Handy–Bessis bounds for a linear rotor in the potential 6 cos⁶θ, with M = 2

A linear rigid rotor at an angle θ to a field has H = J² + V, with V = 6 cos⁶θ, in units of its rotational constant. Its angular momentum about the field is M = 2, and J is not truncated. Bound the lowest level of this sector, E₀.

Bounds, including derived ones, are rounded outwards (lower ones down, upper ones up). Widths and widening factors come from the printed numbers.

Let z = cos θ, with a prime for d/dz. The lowest state has no node, so μₜ = ∫zᵗ Gψ dz, with G = (1 − z²), are the moments of a positive measure. For a test function Gh, (H − E)Gh = GR with
  R = (z² − 1)h″ + 6zh′ + (6z⁶ + 6 − E)h.
At E = E₀, ∫GRψ dz = 0. Taking h = zᵗ for even t gives
  6μₜ₊₆ + [(t + 2)(t + 3) − E]μₜ − t(t − 1)μₜ₋₂ = 0
With μ₀ = 1, in terms of E, μ₂ and μ₄,
  μ₆ = (−6 + E)/6
  μ₈ = (2 − 20μ₂ + Eμ₂)/6
  μ₁₀ = (12μ₂ − 42μ₄ + Eμ₄)/6
  μ₁₂ = (432 − 78E + E² + 180μ₄)/36
  μ₁₄ = (−556 + 58E + 2200μ₂ − 130Eμ₂ + E²μ₂)/36

Their Hankel matrix must be positive, also when weighted by 1 − z². For instance,
  μ₂μ₆ − μ₄² = (−6μ₂ + Eμ₂ − 6μ₄²)/6 ≥ 0
  μ₄μ₈ − μ₆² = (−36 + 12E − E² + 12μ₄ − 120μ₂μ₄ + 6Eμ₂μ₄)/36 ≥ 0
Where that fails, some h has R > 0, which the integral above forbids at E₀. At E = 5.95,
  h = 1
  h′ = 0
  h″ = 0
  R = 6z⁶ + 0.05
R is positive for −1 < z < 1, term by term. As h > 0 too, the local energy E + R/h exceeds E, and E₀ > 5.95 (Barta).
At E = 6.8,
  h = z² − 3
  h′ = 2z
  h″ = 2
  R = 6z⁸ − 18z⁶ + 13.2z² + 0.4
R is positive for −1 < z < 1, with minimum 0.40 at z = 0. Here h < 0, so the local energy E + R/h is below E, and E₀ < 6.8.
At E = 6.2,
  h = z⁴ + 0.4z² − 6
  h′ = 4z³ + 0.8z
  h″ = 12z² + 0.8
  R = 6z¹⁰ + 2.4z⁸ − 36z⁶ + 35.8z⁴ − 6.48z² + 0.4
R is positive for −1 < z < 1, with minimum 0.073 at z ≈ ±0.328. Here h < 0, so the local energy E + R/h is below E, and E₀ < 6.2.
The table has the best bounds found as more moments are used, each with an exactly checked h. Diagonalization guides the search for E. The interval's width is relative to the first excitation energy in this sector, E₁ − E₀ ≈ 6.34.

moments up to | largest parity block | E₀ | width | seconds
z⁶ | 2 | [5.99, 12.1] | 0.96 | 0.04
z⁸ | 3 | [6.01, 6.63] | 0.098 | 0.04
z¹⁰ | 3 | [6.093, 6.18] | 0.014 | 0.04
z¹² | 4 | [6.116, 6.1245] | 0.0013 | 0.04
z¹⁴ | 4 | [6.1215, 6.12260] | 1.7×10⁻⁴ | 0.03
z¹⁶ | 5 | [6.122225, 6.122263] | 6.0×10⁻⁶ | 0.03
z²⁰ | 6 | [6.12224681, 6.12224736] | 8.7×10⁻⁸ | 0.04

With moments up to z⁸: leaving out the matrix weighted by 1 − z² widens the interval to [5.99, 6.82], by a factor of 1.3.

Perturbation theory about the free rotor multiplies its lowest state by 1 + h₁ + h₂ + …, with
  h₁ = (−30z² − 35z⁴ − 42z⁶)/462
  h₂ = (2249829600z² + 3007683700z⁴ + 3787898940z⁶ + 4579174215z⁸ + 2932934004z¹⁰ + 1456755300z¹²)/544826482200
Its partial sums, of the terms as rounded, compare with the best bounds on E₀ as follows.

order | energy term | sum | (sum − nearer bound)/(E₁ − E₀)
0 and 1 | 472/77 ≈ 6.129870130 | 6.129870130 | 0.0012
2 | ≈ −0.008258885 | 6.121611245 | −1.0×10⁻⁴
3 | ≈ 0.000690794 | 6.122302039 | 8.6×10⁻⁶
4 | ≈ −0.000059685 | 6.122242354 | −7.0×10⁻⁷
5 | ≈ 0.000005047 | 6.122247401 | 6.5×10⁻⁹
6 | ≈ −0.000000408 | 6.122246993 | inside the bounds

Let E* be the lowest level for M = 3. With test functions (1 − z²)^(3/2) h,
  R = (z² − 1)h″ + 8zh′ + (6z⁶ + 12 − E)h
  6μₜ₊₆ + [(t + 3)(t + 4) − E]μₜ − t(t − 1)μₜ₋₂ = 0
  μ₆ = (−12 + E)/6
  μ₈ = (2 − 30μ₂ + Eμ₂)/6
  μ₁₀ = (12μ₂ − 56μ₄ + Eμ₄)/6
At E = 11.97,
  h = 1
  h′ = 0
  h″ = 0
  R = 6z⁶ + 0.03
R is positive for −1 < z < 1, term by term. Also h > 0, so E* > 11.97.
At E = 12.14,
  h = z⁴ + 0.3z² − 7
  h′ = 4z³ + 0.6z
  h″ = 12z² + 0.6
  R = 6z¹⁰ + 1.8z⁸ − 42z⁶ + 43.86z⁴ − 6.642z² + 0.38
R is positive for −1 < z < 1, with minimum 0.11 at z ≈ ±0.294. Here h < 0, so the local energy E + R/h is below E, and E* < 12.14.
Moments up to z²⁰ put E* in [12.06766886, 12.06766909], and E* − E₀ in [5.94542150, 5.94542228].